Raising a lower bound one three-body moment at a time: 5 electrons in 4 orbitals of the methylthiyl radical with its C–S bond stretched to 3.10 Å

The methylthiyl radical (CH₃S, SMILES C[S]), with its C–S bond stretched from 1.79 to 3.10 Å. Its heavy atoms lie along y. We keep 5 electrons in 4 localized ROHF/6-31G* orbitals of the doublet, and freeze the other 20. Filled in the mean field: 1 = σ(C–S), 2 = px(S). Half filled: 3 = pz(S). Empty: 4 = σ*(C–S).

Let a_p and b_p remove an up and a down electron from orbital p, and E_pq = a_p†a_q + b_p†b_q. Then H = Σ h_pq E_pq + ½ Σ (pq|rs) (E_pq E_rs − δ_qr E_ps) is defined by these rounded integrals, with h_pq = h_qp and (pq|rs) = (qp|rs) = (rs|pq). Any others are set to zero. That can drop small repulsion integrals, apart from their mean field, which we add to h. With that and the rounding, this H is only a model of the active space. Energies are in millihartree.
h11 = −1653, h22 = −1852, h33 = −1868, h44 = −1339, h14 = 325
(11|11) = 361, (11|22) = 326, (11|33) = 329, (11|44) = 352, (22|22) = 465, (22|33) = 418, (22|44) = 265, (33|33) = 476, (33|44) = 267, (44|44) = 434
(12|12) = 16, (13|13) = 16, (14|14) = 137, (23|23) = 26, (24|24) = 10, (34|34) = 10
(11|14) = −17, (22|14) = −108, (33|14) = −110, (44|14) = 80
(12|24) = −12, (13|34) = −13

E₀ is the lowest energy of this finite-basis H for N↑ = 3 up and N↓ = 2 down electrons. Write u_p = a_p†a_p and d_p = b_p†b_p for the occupations. ⟨H⟩ is linear in the moments, the expectation values of normal-ordered products, which make up the reduced density matrices (RDMs). As H is real, we can take the state to be real, so that a product and its adjoint have the same moment. Minimizing ⟨H⟩ over all values of the moments that meet a chosen set of necessary conditions is a semidefinite program, and gives a lower bound (the variational 2-RDM method, or bootstrap).

The N-representability conditions that we impose are:
- Sum rules: ⟨(N↑ − 3)X⟩ = ⟨(N↓ − 2)X⟩ = 0, where X is 1, a_p†a_q or b_p†b_q.
- Products of occupations have the moments of some probability distribution over determinants. Any other moment has the box bounds ±0.5.
- The square O†O has ⟨O†O⟩ ≥ 0 for every real combination O of the operators in a chosen basis, so that their moment matrix ⟨A†B⟩ is positive semidefinite. It has a block for each way of changing N↑ and N↓: a†a (with b†b and 1), a†b, b†a, aa, ba, bb, a†a†, a†b†, b†b†, a, b, a† and b†. Complete blocks give the P (pair), Q (hole pair) and G (particle–hole) conditions.

This H is small enough to diagonalize, so we do that first. To make a trial state, we take the main kets of the exact lowest state, and optimize and round their amplitudes. This trial state, which we don't normalize, gives an upper bound. In its kets, pq creates the singlet pair a_p†b_q† + a_q†b_p†, pp creates a_p†b_p†, and a lone p creates a_p†.
ψ = 20|11 22 3⟩ − 8|22 44 3⟩ − 5|22 34 1⟩
Its energy is U ≈ −5387.749, and its correlation energy, counted from its first ket, is 60. The orbitals hold 1.65, 2.00, 1.00 and 0.35 electrons. By the gap we mean U minus the lower bound, and by a gain or loss a rise or fall of the lower bound.

Let T be a product that moves one or two electrons, and let Π project on a pattern of occupations of some spin orbitals that T leaves alone, its spectators. The Cauchy–Schwarz inequality gives |⟨ΠT⟩| ≤ √(⟨ΠT†T⟩⟨ΠTT†⟩), which is the condition from a 2×2 moment matrix. For T = a1†a2, say, T†T = u2(1 − u1) and TT† = u1(1 − u2). So the right side has the probabilities of the determinants that ΠT acts on and leads to, and our distribution gives both. With one spectator for a T that moves two electrons, or two for a T that moves one, the left sides for all the patterns share a single new three-body moment z: the average of T times the spectators' occupations. Each confines z to an interval, and if the intervals don't meet, the minimizer is ruled out.

We start with these operators in the basis:
Complete blocks: a†a, a†b, b†a
The bound is then −5398.07.

At each step we add one three-body moment with its inequalities. A candidate's conflict is the highest lower end of its intervals minus the lowest upper end, which is never positive in a true state. We work it out for every new moment whose patterns can all occur. Where it is positive, we shortlist the moments with the largest conflicts, the best by a cheap score that uses ψ, and a few at random. We try each candidate by solving again, and keep the best. Those that we show or work through are picked afterwards: the winner, and a random sample of the others. Choices are made before rounding, and ties or very near ties are broken arbitrarily. Gains, losses and computed bounds follow from the rounded gaps, so a very small gain or loss shows as zero. Moments, matrix entries, weights and other diagnostics are each rounded from unrounded values, so they can disagree in the last digits, or show as zero when small. Numbers are computed in floating point unless they are called proved. Proved bounds are rounded outwards, and the windows between them come from the printed numbers, as do percentages. By the minimizer we mean the optimal moments, taken near their analytic centre if they aren't unique.

Step 1. The gap is 10.32. We try 15 candidates, and show 8.
The minimizer's likeliest determinants have these probabilities (and in ψ): u1u2u3d1d2 0.32 (0.78), u1u2u3d1d3 0.30 (0.0000), u1u2u4d2d3 0.10 (0.049), u1u3u4d2d3 0.10 (0.0000), u2u3u4d2d4 0.050 (0.12), u2u3u4d3d4 0.049 (0.0000), u1u3u4d1d2 0.022 (0.0000).
(a) Take T = a2†b2†b1a4 and z = ⟨d3T⟩. The minimizer has ⟨T⟩ = 0.072 (0.00 in ψ; coefficient −24 in ⟨H⟩, counting every term with this moment).
For d3 = 1, |z| ≤ √(0 × 0) = 0.000.
For d3 = 0, |⟨T⟩ − z| ≤ √(0 × 0.011) = 0.000, so 0.072 ≤ z ≤ 0.072.
The conflict is 0.072, and adding z gains 0.97.
(b) Take T = a3†b4†b3a4 and z = ⟨d1T⟩. The minimizer has ⟨T⟩ = 0.0412 (0.049 in ψ; coefficient 20 in ⟨H⟩).
For d1 = 1, |z| ≤ √(0.022 × 0) = 0.0000.
For d1 = 0, |⟨T⟩ − z| ≤ √(0.0999 × 0.01093) = 0.0330, so 0.0082 ≤ z ≤ 0.0742.
The conflict is 0.0082, and adding z gains 0.00.
Other candidates:
T | spectators | conflict | gain
a1†a4 | d2, d4 | 0.0031 | 0.02
a2†b2†b1a4 | d4 | 0.072 | 0.97
a2†b3†b2a3 | d1 | 0.10 | 4.94
a3†b3†b1a4 | d4 | 0.070 | 1.00
a3†b3†b4a4 | d1 | 0.040 | 0.35
a1†b4†b3a3 | d1 | 0.012 | 0.24
We keep T = a2†b3†b2a3 with spectator d1.

Step 2. The gap is 5.38. We try 14 candidates, and show 11.
(a) Take T = a1†a4 and z = ⟨d1d2T⟩. The minimizer has ⟨T⟩ = 0.0040 (−0.08 in ψ; coefficient 650 in ⟨H⟩), ⟨d1T⟩ = 0.0507 (0.00 in ψ; coefficient −34 in ⟨H⟩) and ⟨d2T⟩ = 0.0015 (−0.08 in ψ; coefficient −216 in ⟨H⟩).
For d1 = 1 and d2 = 1, |z| ≤ √(0.001550 × 0.419) = 0.0255.
For d1 = 1 and d2 = 0, |⟨d1T⟩ − z| ≤ √(0.00883 × 0.2351) = 0.0456, so 0.0051 ≤ z ≤ 0.0963.
For d1 = 0 and d2 = 1, |⟨d2T⟩ − z| ≤ √(0.0601 × 0.02134) = 0.0358, so −0.0343 ≤ z ≤ 0.0373.
For d1 = 0 and d2 = 0, |⟨T⟩ − ⟨d1T⟩ − ⟨d2T⟩ + z| ≤ √(0.0492 × 0.00334) = 0.0128, so 0.0354 ≤ z ≤ 0.0610.
The conflict is 0.0099, and adding z gains 0.00.
(b) Take T = a2†b4†b2a4 and z = ⟨d1T⟩. The minimizer has ⟨T⟩ = 0.0237 (0.000 in ψ; coefficient 20 in ⟨H⟩).
For d1 = 1, |z| ≤ √(0.025 × 0) = 0.0000.
For d1 = 0, |⟨T⟩ − z| ≤ √(0.0622 × 0.00334) = 0.0144, so 0.0093 ≤ z ≤ 0.0381.
The conflict is 0.0093, and adding z gains 0.00.
Other candidates:
T | spectators | conflict | gain
a1†a4 | d3, d4 | 0.010 | 0.03
a1†b1†b3a3 | d2 | 0.031 | 0.45
a3†b1†b3a4 | d2 | 0.015 | 0.03
a2†b2†b1a4 | d3 | 0.076 | 0.51
a2†b2†b1a4 | d4 | 0.076 | 0.51
a2†b2†b3a3 | d1 | 0.067 | 1.73
a2†b2†b4a4 | d3 | 0.048 | 0.34
a3†b3†b1a4 | d2 | 0.043 | 0.24
a3†b3†b1a4 | d4 | 0.043 | 0.24
We keep T = a2†b2†b3a3 with spectator d1.

Step 3. The gap is 3.65. We try 15 candidates, and show 10.
Take T = a1†b1†b2a2 and z = ⟨d3T⟩. The minimizer has ⟨T⟩ = −0.047 (0.00 in ψ; coefficient 32 in ⟨H⟩).
For d3 = 1, |z| ≤ √(0 × 0) = 0.000.
For d3 = 0, |⟨T⟩ − z| ≤ √(0.080 × 0) = 0.000, so −0.047 ≤ z ≤ −0.047.
The conflict is 0.047, and adding z gains 0.52.
Other candidates:
T | spectators | conflict | gain
a1†b1†b2a2 | d4 | 0.047 | 0.52
a2†b1†b2a4 | d3 | 0.036 | 0.08
a2†b1†b2a4 | d4 | 0.036 | 0.08
a3†b1†b3a4 | d4 | 0.085 | 0.24
a1†b2†b1a2 | d4 | 0.0022 | 0.00
a2†b2†b1a4 | d3 | 0.047 | 0.24
a2†b2†b4a4 | d1 | 0.041 | 0.21
a1†b3†b1a3 | d2 | 0.0031 | 0.00
a1†b3†b4a3 | d1 | 0.037 | 0.21
We keep T = a1†b1†b2a2 with spectator d3.

Step 4. The gap is 3.13. We try 15 candidates, and show 9.
The minimizer's likeliest determinants have these probabilities (and in ψ): u1u2u3d1d3 0.38 (0.0000), u1u2u3d1d2 0.33 (0.78), u2u3u4d2d4 0.077 (0.12), u2u3u4d3d4 0.045 (0.0000), u1u2u3d3d4 0.041 (0.0000), u1u2u4d1d3 0.037 (0.0000), u1u3u4d1d2 0.037 (0.0000).
(a) Take T = a1†a4 and z = ⟨d1d2T⟩. The minimizer has ⟨T⟩ = −0.049 (−0.078 in ψ; coefficient 650 in ⟨H⟩), ⟨d1T⟩ = 0.019 (0.000 in ψ; coefficient −34 in ⟨H⟩) and ⟨d2T⟩ = −0.009 (−0.08 in ψ; coefficient −216 in ⟨H⟩).
For d1 = 1 and d2 = 1, |z| ≤ √(0 × 0.33) = 0.000.
For d1 = 1 and d2 = 0, |⟨d1T⟩ − z| ≤ √(0.0042 × 0.384) = 0.040, so −0.021 ≤ z ≤ 0.059.
For d1 = 0 and d2 = 1, |⟨d2T⟩ − z| ≤ √(0.077 × 0) = 0.000, so −0.009 ≤ z ≤ −0.009.
For d1 = 0 and d2 = 0, |⟨T⟩ − ⟨d1T⟩ − ⟨d2T⟩ + z| ≤ √(0.045 × 0.0412) = 0.043, so 0.016 ≤ z ≤ 0.102.
The conflict is 0.025, and adding z gains 0.02.
(b) Take T = a1†b1†b3a3 and z = ⟨d2T⟩. The minimizer has ⟨T⟩ = −0.033 (0.000 in ψ; coefficient 32 in ⟨H⟩).
For d2 = 1, |z| ≤ √(0 × 0) = 0.000.
For d2 = 0, |⟨T⟩ − z| ≤ √(0.045 × 0) = 0.000, so −0.033 ≤ z ≤ −0.033.
The conflict is 0.033, and adding z gains 0.41.
Other candidates:
T | spectators | conflict | gain
a1†a4 | d1, d4 | 0.0088 | 0.06
a1†a4 | d3, d4 | 0.028 | 0.04
a1†b1†b3a3 | d4 | 0.033 | 0.41
a1†b1†b4a4 | d2 | 0.0069 | 0.07
a2†b1†b2a4 | d4 | 0.071 | 0.17
a3†b1†b3a4 | d2 | 0.061 | 0.19
a1†b3†b1a3 | d4 | 0.0040 | 0.00
We keep T = a1†b1†b3a3 with spectator d2.

Step 5. The gap is 2.717. We try 14 candidates, and show 9.
(a) Take T = a1†a4 and z = ⟨d2d4T⟩. The minimizer has ⟨T⟩ = −0.048 (−0.078 in ψ; coefficient 650 in ⟨H⟩), ⟨d2T⟩ = −0.040 (−0.08 in ψ; coefficient −216 in ⟨H⟩) and ⟨d4T⟩ = −0.072 (−0.078 in ψ; coefficient 160 in ⟨H⟩).
For d2 = 1 and d4 = 1, |z| ≤ √(0.085 × 0.0323) = 0.052.
For d2 = 1 and d4 = 0, |⟨d2T⟩ − z| ≤ √(0 × 0.54) = 0.000, so −0.040 ≤ z ≤ −0.040.
For d2 = 0 and d4 = 1, |⟨d4T⟩ − z| ≤ √(0.043 × 0.0110) = 0.022, so −0.094 ≤ z ≤ −0.050.
For d2 = 0 and d4 = 0, |⟨T⟩ − ⟨d2T⟩ − ⟨d4T⟩ + z| ≤ √(0 × 0.18) = 0.000, so −0.064 ≤ z ≤ −0.064.
The conflict is 0.024, and adding z gains 0.013.
(b) Take T = a2†b2†b1a4 and z = ⟨d3T⟩. The minimizer has ⟨T⟩ = 0.057 (0.00 in ψ; coefficient −24 in ⟨H⟩).
For d3 = 1, |z| ≤ √(0 × 0) = 0.000.
For d3 = 0, |⟨T⟩ − z| ≤ √(0.00061 × 0.032) = 0.004, so 0.053 ≤ z ≤ 0.061.
The conflict is 0.053, and adding z gains 0.422.
Other candidates:
T | spectators | conflict | gain
a1†a4 | d3, d4 | 0.024 | 0.014
b1†b4 | u1, d2 | 0.013 | 0.019
b1†b4 | u1, d3 | 0.013 | 0.019
a2†b1†b2a4 | d4 | 0.040 | 0.111
a3†b1†b3a4 | d2 | 0.076 | 0.383
a3†b3†b4a4 | d1 | 0.0068 | 0.014
a2†b4†b2a4 | d1 | 0.010 | 0.017
We keep T = a2†b2†b1a4 with spectator d3.

Step 6. The gap is 2.295. We try 13 candidates, and show 10.
(a) Take T = a1†a4 and z = ⟨d1d3T⟩. The minimizer has ⟨T⟩ = −0.0437 (−0.078 in ψ; coefficient 650 in ⟨H⟩), ⟨d1T⟩ = 0.0216 (0.000 in ψ; coefficient −34 in ⟨H⟩) and ⟨d3T⟩ = −0.0460 (0.00 in ψ; coefficient −220 in ⟨H⟩).
For d1 = 1 and d3 = 1, |z| ≤ √(0 × 0.48) = 0.0000.
For d1 = 1 and d3 = 0, |⟨d1T⟩ − z| ≤ √(0.00950 × 0.2354) = 0.0473, so −0.0257 ≤ z ≤ 0.0689.
For d1 = 0 and d3 = 1, |⟨d3T⟩ − z| ≤ √(0.1022 × 0.03696) = 0.0615, so −0.1075 ≤ z ≤ 0.0155.
For d1 = 0 and d3 = 0, |⟨T⟩ − ⟨d1T⟩ − ⟨d3T⟩ + z| ≤ √(0.0173 × 0.00587) = 0.0101, so 0.0092 ≤ z ≤ 0.0294.
The conflict is 0.0092, and adding z gains 0.000.
(b) Take T = a2†b1†b2a4 and z = ⟨d3T⟩. The minimizer has ⟨T⟩ = 0.166 (0.00 in ψ; coefficient −24 in ⟨H⟩).
For d3 = 1, |z| ≤ √(0.0082 × 0.479) = 0.063.
For d3 = 0, |⟨T⟩ − z| ≤ √(0.0094 × 0) = 0.000, so 0.166 ≤ z ≤ 0.166.
The conflict is 0.103, and adding z gains 1.190.
Other candidates:
T | spectators | conflict | gain
a1†a4 | d2, d4 | 0.021 | 0.016
a1†a4 | d3, d4 | 0.021 | 0.013
b1†b4 | u1, d2 | 0.012 | 0.018
b1†b4 | u1, d3 | 0.012 | 0.018
a2†b1†b2a4 | d4 | 0.10 | 1.190
a3†b1†b3a4 | d2 | 0.020 | 0.043
a3†b3†b1a4 | d2 | 0.068 | 0.606
a3†b3†b4a4 | d2 | 0.037 | 0.252
We keep T = a2†b1†b2a4 with spectator d3.

Step 7. The gap is 1.105. We try 14 candidates, and show 7.
The minimizer's likeliest determinants have these probabilities (and in ψ): u1u2u3d1d2 0.49 (0.78), u1u2u3d1d3 0.26 (0.0000), u2u3u4d3d4 0.073 (0.0000), u2u3u4d2d4 0.051 (0.12), u1u2u3d2d4 0.034 (0.049), u1u2u4d1d3 0.029 (0.0000), u1u3u4d2d3 0.016 (0.0000).
(a) Take T = a1†a4 and z = ⟨d1d3T⟩. The minimizer has ⟨T⟩ = −0.0662 (−0.078 in ψ; coefficient 650 in ⟨H⟩), ⟨d1T⟩ = 0.0065 (0.000 in ψ; coefficient −34 in ⟨H⟩) and ⟨d3T⟩ = −0.0511 (0.00 in ψ; coefficient −220 in ⟨H⟩).
For d1 = 1 and d3 = 1, |z| ≤ √(0 × 0.26) = 0.0000.
For d1 = 1 and d3 = 0, |⟨d1T⟩ − z| ≤ √(0.00550 × 0.4934) = 0.0521, so −0.0456 ≤ z ≤ 0.0586.
For d1 = 0 and d3 = 1, |⟨d3T⟩ − z| ≤ √(0.0727 × 0.01433) = 0.0323, so −0.0834 ≤ z ≤ −0.0188.
For d1 = 0 and d3 = 0, |⟨T⟩ − ⟨d1T⟩ − ⟨d3T⟩ + z| ≤ √(0.0514 × 0.03424) = 0.0420, so −0.0204 ≤ z ≤ 0.0636.
The conflict is 0.0188, and adding z gains 0.004.
(b) Take T = a3†b4†b3a4 and z = ⟨d2T⟩. The minimizer has ⟨T⟩ = 0.0287 (0.049 in ψ; coefficient 20 in ⟨H⟩).
For d2 = 1, |z| ≤ √(0.00187 × 0.0342) = 0.0080.
For d2 = 0, |⟨T⟩ − z| ≤ √(0.029 × 0.000220) = 0.0025, so 0.0262 ≤ z ≤ 0.0312.
The conflict is 0.0182, and adding z gains 0.019.
Other candidates:
T | spectators | conflict | gain
a1†a4 | d3, d4 | 0.019 | 0.012
a3†b1†b3a4 | d4 | 0.089 | 0.037
a1†b3†b4a3 | d1 | 0.032 | 0.078
a3†b3†b1a4 | d2 | 0.027 | 0.093
a3†b3†b1a4 | d4 | 0.027 | 0.093
We keep T = a3†b3†b1a4 with spectator d2.

Step 8. The gap is 1.012. We try 14 candidates, and show 7.
Take T = a3†b1†b3a4 and z = ⟨d2T⟩. The minimizer has ⟨T⟩ = 0.167 (0.195 in ψ; coefficient −26 in ⟨H⟩).
For d2 = 1, |z| ≤ √(0.0107 × 0.658) = 0.084.
For d2 = 0, |⟨T⟩ − z| ≤ √(0.0061 × 0.00017) = 0.001, so 0.166 ≤ z ≤ 0.168.
The conflict is 0.082, and adding z gains 0.171.
Other candidates:
T | spectators | conflict | gain
a1†a4 | d1, d2 | 0.010 | 0.001
a1†a4 | d1, d4 | 0.011 | 0.047
b1†b4 | u1, d2 | 0.0052 | 0.002
a3†b1†b3a4 | d4 | 0.082 | 0.171
a1†b3†b4a3 | d1 | 0.026 | 0.123
a2†b4†b2a4 | d3 | 0.0023 | 0.002
We keep T = a3†b1†b3a4 with spectator d2.

Step 9. The gap is 0.841. We try 12 candidates, and show 6.
Take T = b1†b4 and z = ⟨u2d2T⟩. The minimizer has ⟨T⟩ = 0.1865 (0.195 in ψ; coefficient 650 in ⟨H⟩), ⟨u2T⟩ = 0.1887 (0.195 in ψ; coefficient −216 in ⟨H⟩) and ⟨d2T⟩ = 0.1872 (0.195 in ψ; coefficient −192 in ⟨H⟩).
For u2 = 1 and d2 = 1, |z| ≤ √(0.1695 × 0.7729) = 0.3619.
For u2 = 1 and d2 = 0, |⟨u2T⟩ − z| ≤ √(0.0065 × 0.00388) = 0.0050, so 0.1837 ≤ z ≤ 0.1937.
For u2 = 0 and d2 = 1, |⟨d2T⟩ − z| ≤ √(0.000048 × 0.00051) = 0.0002, so 0.1870 ≤ z ≤ 0.1874.
For u2 = 0 and d2 = 0, |⟨T⟩ − ⟨u2T⟩ − ⟨d2T⟩ + z| ≤ √(0 × 0) = 0.0000, so 0.1894 ≤ z ≤ 0.1894.
The conflict is 0.0020, and adding z gains 0.173.
Other candidates:
T | spectators | conflict | gain
a1†a4 | d1, d3 | 0.0015 | 0.000
a1†a4 | d1, d4 | 0.0014 | 0.038
a1†a4 | d2, d3 | 0.0014 | 0.038
a1†a4 | d3, d4 | 0.0029 | 0.002
a1†b1†b4a4 | d2 | 0.0020 | 0.002
We keep T = b1†b4 with spectators u2 and d2.

Step 10. The gap is 0.668. We try 14 candidates, and show 7.
The minimizer's likeliest determinants have these probabilities (and in ψ): u1u2u3d1d2 0.78 (0.78), u2u3u4d2d4 0.12 (0.12), u1u2u4d2d3 0.045 (0.049), u1u2u3d2d4 0.044 (0.049), u2u3u4d3d4 0.0025 (0.0000), u1u2u3d3d4 0.0021 (0.0000), u1u3u4d1d2 0.0012 (0.0000).
(a) Take T = a1†a4 and z = ⟨d2d4T⟩. The minimizer has ⟨T⟩ = −0.07042 (−0.078 in ψ; coefficient 650 in ⟨H⟩), ⟨d2T⟩ = −0.06890 (−0.078 in ψ; coefficient −216 in ⟨H⟩) and ⟨d4T⟩ = −0.07626 (−0.0778 in ψ; coefficient 160 in ⟨H⟩).
For d2 = 1 and d4 = 1, |z| ≤ √(0.1242 × 0.04353) = 0.07353.
For d2 = 1 and d4 = 0, |⟨d2T⟩ − z| ≤ √(0.0002478 × 0.7767) = 0.01387, so −0.08277 ≤ z ≤ −0.05503.
For d2 = 0 and d4 = 1, |⟨d4T⟩ − z| ≤ √(0.00355 × 0.002267) = 0.00284, so −0.07910 ≤ z ≤ −0.07342.
For d2 = 0 and d4 = 0, |⟨T⟩ − ⟨d2T⟩ − ⟨d4T⟩ + z| ≤ √(0.00000000062 × 0.00073) = 0.00000, so −0.07474 ≤ z ≤ −0.07474.
The conflict is 0.00121, and adding z gains 0.000.
(b) Take T = a1†b4†b2a2 and z = ⟨d1T⟩. The minimizer has ⟨T⟩ = 0.0052 (0.000 in ψ; coefficient −24 in ⟨H⟩).
For d1 = 1, |z| ≤ √(0.00025 × 0.00087) = 0.0005.
For d1 = 0, |⟨T⟩ − z| ≤ √(0 × 0) = 0.0000, so 0.0052 ≤ z ≤ 0.0052.
The conflict is 0.0047, and adding z gains 0.035.
Other candidates:
T | spectators | conflict | gain
a1†a4 | d1, d3 | 0.0012 | 0.000
a1†a4 | d2, d3 | 0.00091 | 0.012
a1†a4 | d3, d4 | 0.0021 | 0.000
b1†b4 | u4, d2 | 0.0024 | 0.000
a2†b2†b4a4 | d1 | 0.0080 | 0.041
We keep T = a2†b2†b4a4 with spectator d1.

Step 11. The gap is 0.627. We try 13 candidates, and show 10.
(a) Take T = a1†a4 and z = ⟨d2d3T⟩. The minimizer has ⟨T⟩ = −0.07026 (−0.078 in ψ; coefficient 650 in ⟨H⟩), ⟨d2T⟩ = −0.06886 (−0.078 in ψ; coefficient −216 in ⟨H⟩) and ⟨d3T⟩ = 0.00016 (0.00000 in ψ; coefficient −220 in ⟨H⟩).
For d2 = 1 and d3 = 1, |z| ≤ √(0 × 0) = 0.00000.
For d2 = 1 and d3 = 0, |⟨d2T⟩ − z| ≤ √(0.1250 × 0.8200) = 0.32016, so −0.38902 ≤ z ≤ 0.25130.
For d2 = 0 and d3 = 1, |⟨d3T⟩ − z| ≤ √(0.001883 × 0.00297) = 0.00236, so −0.00220 ≤ z ≤ 0.00252.
For d2 = 0 and d3 = 0, |⟨T⟩ − ⟨d2T⟩ − ⟨d3T⟩ + z| ≤ √(0.00111 × 0.000141) = 0.00040, so 0.00116 ≤ z ≤ 0.00196.
The conflict is 0.00116, and adding z gains 0.019.
(b) Take T = a1†b1†b4a4 and z = ⟨d3T⟩. The minimizer has ⟨T⟩ = −0.3148 (−0.311 in ψ; coefficient 274 in ⟨H⟩).
For d3 = 1, |z| ≤ √(0.0019 × 0.00087) = 0.0013.
For d3 = 0, |⟨T⟩ − z| ≤ √(0.1250 × 0.7766) = 0.3116, so −0.6264 ≤ z ≤ −0.0032.
The conflict is 0.0019, and adding z gains 0.003.
Other candidates:
T | spectators | conflict | gain
a1†a4 | d1, d3 | 0.0012 | 0.000
a1†a4 | d1, d4 | 0.0012 | 0.019
a1†a4 | d3, d4 | 0.0023 | 0.002
b1†b4 | u4, d2 | 0.0023 | 0.001
b1†b4 | u4, d3 | 0.0023 | 0.001
a1†b1†b4a4 | d2 | 0.0020 | 0.003
a1†b4†b2a2 | d1 | 0.0076 | 0.080
a3†b4†b3a4 | d1 | 0.00059 | 0.000
We keep T = a1†b4†b2a2 with spectator d1.

Step 12. The gap is 0.547. We try 9 candidates, and show 7.
Take T = a1†a4 and z = ⟨d1d2T⟩. The minimizer has ⟨T⟩ = −0.07559 (−0.0778 in ψ; coefficient 650 in ⟨H⟩), ⟨d1T⟩ = 0.00042 (0.0000 in ψ; coefficient −34 in ⟨H⟩) and ⟨d2T⟩ = −0.07446 (−0.0778 in ψ; coefficient −216 in ⟨H⟩).
For d1 = 1 and d2 = 1, |z| ≤ √(0.0005314 × 0.7774) = 0.02033.
For d1 = 1 and d2 = 0, |⟨d1T⟩ − z| ≤ √(0.000000000025 × 0.0013) = 0.00000, so 0.00042 ≤ z ≤ 0.00042.
For d1 = 0 and d2 = 1, |⟨d2T⟩ − z| ≤ √(0.1266 × 0.04630) = 0.07656, so −0.15102 ≤ z ≤ 0.00210.
For d1 = 0 and d2 = 0, |⟨T⟩ − ⟨d1T⟩ − ⟨d2T⟩ + z| ≤ √(0.00074 × 0.000619) = 0.00068, so 0.00087 ≤ z ≤ 0.00223.
The conflict is 0.00045, and adding z gains 0.001.
Other candidates:
T | spectators | conflict | gain
a1†a4 | d1, d4 | 0.0012 | 0.052
a1†a4 | d2, d3 | 0.0012 | 0.052
a1†a4 | d2, d4 | 0.00043 | 0.001
a1†b2†b1a2 | d4 | 0.00061 | 0.010
a1†b3†b4a3 | d1 | 0.00036 | 0.001
a1†b3†b4a3 | d2 | 0.00036 | 0.001
We keep T = a1†a4 with spectators d1 and d4.

Step 13. The gap is 0.495. We try 12 candidates, and show 6.
The minimizer's likeliest determinants have these probabilities (and in ψ): u1u2u3d1d2 0.78 (0.78), u2u3u4d2d4 0.13 (0.12), u1u2u3d2d4 0.046 (0.049), u1u2u4d2d3 0.044 (0.049), u2u3u4d3d4 0.0011 (0.0000), u1u2u3d3d4 0.0009 (0.0000), u1u3u4d1d4 0.0008 (0.0000).
(a) Take T = a1†a4 and z = ⟨d3d4T⟩. The minimizer has ⟨T⟩ = −0.07776 (−0.07782 in ψ; coefficient 650 in ⟨H⟩), ⟨d3T⟩ = −0.00014 (0.00000 in ψ; coefficient −220 in ⟨H⟩) and ⟨d4T⟩ = −0.07755 (−0.07782 in ψ; coefficient 160 in ⟨H⟩).
For d3 = 1 and d4 = 1, |z| ≤ √(0.00113 × 0.000910) = 0.00101.
For d3 = 1 and d4 = 0, |⟨d3T⟩ − z| ≤ √(0.000000000025 × 0.00057) = 0.00000, so −0.00014 ≤ z ≤ −0.00014.
For d3 = 0 and d4 = 1, |⟨d4T⟩ − z| ≤ √(0.1262 × 0.04655) = 0.07665, so −0.15420 ≤ z ≤ −0.00090.
For d3 = 0 and d4 = 0, |⟨T⟩ − ⟨d3T⟩ − ⟨d4T⟩ + z| ≤ √(0.0001363 × 0.7786) = 0.01030, so −0.01023 ≤ z ≤ 0.01037.
The conflict is 0.00076, and adding z gains 0.001.
(b) Take T = a1†b1†b4a4 and z = ⟨d2T⟩. The minimizer has ⟨T⟩ = −0.31490 (−0.311 in ψ; coefficient 274 in ⟨H⟩).
For d2 = 1, |z| ≤ √(0.1260 × 0.7786) = 0.31321.
For d2 = 0, |⟨T⟩ − z| ≤ √(0.00113 × 0.000570) = 0.00080, so −0.31570 ≤ z ≤ −0.31410.
The conflict is 0.00089, and adding z gains 0.011.
Other candidates:
T | spectators | conflict | gain
a1†a4 | d1, d2 | 0.00028 | 0.000
a1†a4 | d1, d3 | 0.00081 | 0.001
b1†b4 | u1, d2 | 0.00094 | 0.000
a1†b2†b1a2 | d3 | 0.00025 | 0.004
We keep T = a1†b1†b4a4 with spectator d2.

Step 14. The gap is 0.484. We try 10 candidates, and show 6.
(a) Take T = b1†b4 and z = ⟨u4d3T⟩. The minimizer has ⟨T⟩ = 0.19076 (0.195 in ψ; coefficient 650 in ⟨H⟩), ⟨u4T⟩ = −0.00048 (0.0000 in ψ; coefficient 160 in ⟨H⟩) and ⟨d3T⟩ = −0.00039 (0.0000 in ψ; coefficient −194 in ⟨H⟩).
For u4 = 1 and d3 = 1, |z| ≤ √(0.00064 × 0.000229) = 0.00038.
For u4 = 1 and d3 = 0, |⟨u4T⟩ − z| ≤ √(0.1268 × 0.0005679) = 0.00849, so −0.00897 ≤ z ≤ 0.00801.
For u4 = 0 and d3 = 1, |⟨d3T⟩ − z| ≤ √(0.000727 × 0.00319) = 0.00152, so −0.00191 ≤ z ≤ 0.00113.
For u4 = 0 and d3 = 0, |⟨T⟩ − ⟨u4T⟩ − ⟨d3T⟩ + z| ≤ √(0.04618 × 0.7762) = 0.18933, so −0.38096 ≤ z ≤ −0.00230.
The conflict is 0.00192, and adding z gains 0.003.
(b) Take T = a1†b2†b1a2 and z = ⟨d3T⟩. The minimizer has ⟨T⟩ = −0.00036 (0.0000 in ψ; coefficient 32 in ⟨H⟩).
For d3 = 1, |z| ≤ √(0 × 0.00015) = 0.00000.
For d3 = 0, |⟨T⟩ − z| ≤ √(0.000061 × 0.00014) = 0.00009, so −0.00045 ≤ z ≤ −0.00027.
The conflict is 0.00027, and adding z gains 0.004.
Other candidates:
T | spectators | conflict | gain
a1†a4 | d1, d3 | 0.0017 | 0.003
a1†a4 | d2, d4 | 0.0017 | 0.003
a1†a4 | d3, d4 | 0.0015 | 0.002
b1†b4 | u1, d3 | 0.0016 | 0.002
We keep T = a1†b2†b1a2 with spectator d3.

Step 15. The gap is 0.480. We try 8 candidates.
(a) Take T = b1†b4 and z = ⟨u1d2T⟩. The minimizer has ⟨T⟩ = 0.19059 (0.195 in ψ; coefficient 650 in ⟨H⟩), ⟨u1T⟩ = 0.19075 (0.195 in ψ; coefficient −34 in ⟨H⟩) and ⟨d2T⟩ = 0.19040 (0.195 in ψ; coefficient −192 in ⟨H⟩).
For u1 = 1 and d2 = 1, |z| ≤ √(0.04604 × 0.7749) = 0.18888.
For u1 = 1 and d2 = 0, |⟨u1T⟩ − z| ≤ √(0.000962 × 0.00519) = 0.00223, so 0.18852 ≤ z ≤ 0.19298.
For u1 = 0 and d2 = 1, |⟨d2T⟩ − z| ≤ √(0.1264 × 0.0000626) = 0.00281, so 0.18759 ≤ z ≤ 0.19321.
For u1 = 0 and d2 = 0, |⟨T⟩ − ⟨u1T⟩ − ⟨d2T⟩ + z| ≤ √(0.00084 × 0.000041) = 0.00019, so 0.19037 ≤ z ≤ 0.19075.
The conflict is 0.00149, and adding z gains 0.002.
(b) Take T = b1†b4 and z = ⟨u1d3T⟩. The minimizer has ⟨T⟩ = 0.19059 (0.195 in ψ; coefficient 650 in ⟨H⟩), ⟨u1T⟩ = 0.19075 (0.195 in ψ; coefficient −34 in ⟨H⟩) and ⟨d3T⟩ = 0.00020 (0.00000 in ψ; coefficient −194 in ⟨H⟩).
For u1 = 1 and d3 = 1, |z| ≤ √(0.000962 × 0.00519) = 0.00223.
For u1 = 1 and d3 = 0, |⟨u1T⟩ − z| ≤ √(0.04604 × 0.7749) = 0.18888, so 0.00187 ≤ z ≤ 0.37963.
For u1 = 0 and d3 = 1, |⟨d3T⟩ − z| ≤ √(0.00084 × 0.000041) = 0.00019, so 0.00001 ≤ z ≤ 0.00039.
For u1 = 0 and d3 = 0, |⟨T⟩ − ⟨u1T⟩ − ⟨d3T⟩ + z| ≤ √(0.1264 × 0.0000626) = 0.00281, so −0.00245 ≤ z ≤ 0.00317.
The conflict is 0.00148, and adding z gains 0.002.
Other candidates:
T | spectators | conflict | gain
a1†a4 | d1, d2 | 0.00076 | 0.002
a1†a4 | d1, d3 | 0.0012 | 0.003
a1†a4 | d2, d4 | 0.0012 | 0.003
a1†a4 | d3, d4 | 0.0011 | 0.003
b1†b4 | u4, d2 | 0.0019 | 0.004
b1†b4 | u4, d3 | 0.0019 | 0.004
We keep T = b1†b4 with spectators u4 and d2.

With 15 three-body moments, the bound is −5388.225 and the gap is 0.476. We stop here to keep the program small. This is what each of the earlier moments is now worth:
T | spectators | gain when added | loss if removed now
a2†b3†b2a3 | d1 | 4.94 | 1.634
a2†b2†b3a3 | d1 | 1.73 | 1.541
a1†b1†b2a2 | d3 | 0.52 | 0.137
a1†b1†b3a3 | d2 | 0.41 | 0.059
a2†b2†b1a4 | d3 | 0.422 | 0.445
a2†b1†b2a4 | d3 | 1.190 | 0.045
a3†b3†b1a4 | d2 | 0.093 | 0.315
a3†b1†b3a4 | d2 | 0.171 | 0.105
b1†b4 | u2, d2 | 0.173 | 0.158
a2†b2†b4a4 | d1 | 0.041 | 0.093
a1†b4†b2a2 | d1 | 0.080 | 0.094
a1†a4 | d1, d4 | 0.052 | 0.061
a1†b1†b4a4 | d2 | 0.011 | 0.014
a1†b2†b1a2 | d3 | 0.004 | 0.005
Adding all the 225 other such moments whose patterns can all occur would leave a gap of 0.474.
For comparison, complete P, Q and G conditions with our distribution over determinants but none of these inequalities would leave a gap of 0.073. Adding the T1 and T2 conditions as well, ⟨O†O + OO†⟩ ≥ 0 for every cubic O, would leave 0.071.

The sum-of-squares certificate for the conditions that we chose, rounded to rational numbers and verified in exact arithmetic, proves E₀ ≥ −5388.225.

With the trial state, we have proved −5388.225 ≤ E₀ ≤ −5387.749, a window of 0.476, or 0.79% of ψ's correlation energy. Our earlier diagonalization gave E₀ ≈ −5387.819, so the lower bound is off by 0.406 and the upper by 0.070.